Weighted cluster bounds for the Kondo–Hubbard model on the Lieb lattice at n = 1

Spin-½ electrons move on an infinite two-dimensional lattice with sites A, B and C in each cell. Each site i also has a localized spin ½, labelled i′. Each cell's bonds, with the far end's cell offset in brackets, are A–B, A–C, B–A(1,0), C–A(0,1). Coordination numbers are 4 for A, and 2 for B and C.

  H = −Σ_bonds t T_ij + Σ_sites [(U/2) q_i² + J_K S_i·S_i′],

with T_ij = Σ_σ (c†_iσ c_jσ + h.c.), q_i = n_i − 1 and S_i the spin at i. Here t = 1, U = 12 and J_K = 3. There is n = 1 electron per site, and e is the ground-state energy per site. How well do clusters of 2 to 5 sites, and stars, bound e from below?

Bounds are rounded outwards (lower ones down, upper ones up), and levels are rounded down unless marked “about”. Unless stated otherwise, gaps and percentages come from the printed numbers.

Single bonds. Sharing each site's terms equally among its bonds writes H as a sum of two-site operators h.
  4 per cell (1 = A, 2 = B): h = −T_12 + 0.75 S_1·S_1′ + 1.5 q_1² + 1.5 S_2·S_2′ + 3 q_2². With N = 0 to 4 electrons the lowest levels are 4.5, 0.0321, −1.8816, 0.0321 and 4.5.
The minima add, so e ≥ 4 × (−1.8816)/3 = −2.5088.

Stars. Give each site its own terms and half of each of its bonds. Its neighbours then enter through a single orbital 2, with hopping ½√(Σt²).
  A: Σt² = 4 × 1², so h = −T_12 + 3 S_1·S_1′ + 6 q_1², with lowest levels 6, 1.875 − 0.125√1153 ≥ −2.3695, −2.3847, 1.875 − 0.125√1153 ≥ −2.3695 and 6 for N = 0 to 4.
  B and C: Σt² = 2 × 1², so h = −√0.5 T_12 + 3 S_1·S_1′ + 6 q_1², with lowest levels 6, 1.875 − 0.125√1121 ≥ −2.3102, −2.3140, 1.875 − 0.125√1121 ≥ −2.3102 and 6 for N = 0 to 4.
So e ≥ [−2.3847 + 2 × (−2.3140)]/3 ≥ −2.3376.

Upper bounds come from trial states. Uncorrelated sites, filled at random so as to minimize just the on-site terms, have energy −2.25. A Fermi sea among frozen local spins (hardly any net spin) gives e ≤ −0.9450. Separate strips holding 7/8 of the bonds, in matrix-product states of bond dimension 120, give e ≤ −2.3228. A gap is the distance from a lower bound to −2.3228, relative to the energy −2.25 + 2.3228 = 0.0728 gained over the uncorrelated sites.

Anderson's clusters. Averaging a ground state over the lattice's symmetries keeps its energy and gives equivalent terms equal means. The equivalent sites are B ~ C. So if a cluster operator h has the same total coefficient, for each type of term, as one cell of H, then 3e = ⟨h⟩, which is at least the lowest level λ of h over all sectors of particle number and Sᶻ. Particle–hole symmetry makes a chemical potential unnecessary. A cluster's means refer to the lowest state of h, or to a mixture if there are several. The table gives the lower bound on e when each total is shared equally, and when the shares are optimized. Sites are named by position, so B10 is site B of cell (1,0).
row | sites | shape | bonds | largest sector | equal weights | optimized | gap | seconds
(a) | A00 B00 C00 | path | 2 | 56 | −2.4300 | −2.4300 | 147% | <0.1
(b) | A00 B00 A10 | path | 2 | 56 | −2.3900 | −2.3900 | 92% | <0.1
(c) | B01 C10 A11 B11 | star | 3 | 346 | −2.3895 | −2.3895 | 92% | <0.1
(d) | A00 B00 C00 A01 | path | 3 | 346 | −2.4068 | −2.3640 | 57% | 0.3
(e) | B01 C10 A11 B11 C11 | star | 4 | 2252 | −2.3644 | −2.3644 | 57% | 0.3
With equal weights (d) loses to some smaller cluster. Optimized, (d) with 4 sites beats every equal-weight row. No row reaches the star bound.

Number the sites as listed, from 1. Row (d) has bonds 12 13 34. In its certificate, h is the sum over rows of the coefficient times the average of the operators.
operators | equal share | mean at equal shares (uncertified) | optimized coefficient, rounded
T_ij, total −4:
  T_12 | 1/3 | 0.25 | −0.67
  T_13 | 1/3 | 0.26 | −2
  T_34 | 1/3 | 0.26 | −1.33
S_i·S_i′ on A, total 3:
  S_1·S_1′ | 1/2 | −0.72 | 2.98
  S_4·S_4′ | 1/2 | −0.74 | 0.02
q_i² on A, total 6:
  q_1² | 1/2 | 0.03 | 6.02
  q_4² | 1/2 | 0.01 | −0.02
S_i·S_i′ on B and C, total 6:
  S_2·S_2′ | 1/2 | −0.74 | 0
  S_3·S_3′ | 1/2 | −0.72 | 6
q_i² on B and C, total 12:
  q_2² | 1/2 | 0.01 | 0.01
  q_3² | 1/2 | 0.03 | 11.99
With 0, 1, 2, … electrons the lowest levels are about 18.00, 1.03, −7.078, −7.091, −7.092, −7.091, −7.078, 1.03, 18.00. The proved minimum gives e ≥ −7.0920/3 = −2.3640.

Reweighting (d) gains 0.0428, or 51% of its gap at equal weights. By the unrounded bounds of separate runs, reweighting only q_i² gives 52% of that gain, only S_i·S_i′ gives 26% and only T_ij gives under 1%. Reweighting all but q_i² gives 38%, all but S_i·S_i′ gives 91% and all but T_ij gives 54%.

The gap 0.0412 of (d) splits among the terms of H by the difference of their uncertified means:
term | coefficient per site | mean in the bound | in the best trial state | part of the gap
T_ij | −4/3 | 0.1807 | 0.1125 | 0.091
S_i·S_i′ on A | 1 | −0.7367 | −0.7387 | −0.002
q_i² on A | 2 | 0.0147 | 0.0135 | −0.002
S_i·S_i′ on B and C | 2 | −0.7368 | −0.7443 | −0.015
q_i² on B and C | 4 | 0.0145 | 0.0068 | −0.031

Result: −2.3376 ≤ e ≤ −2.3228, a gap of 20%. The lower bound comes from the stars, as worked above.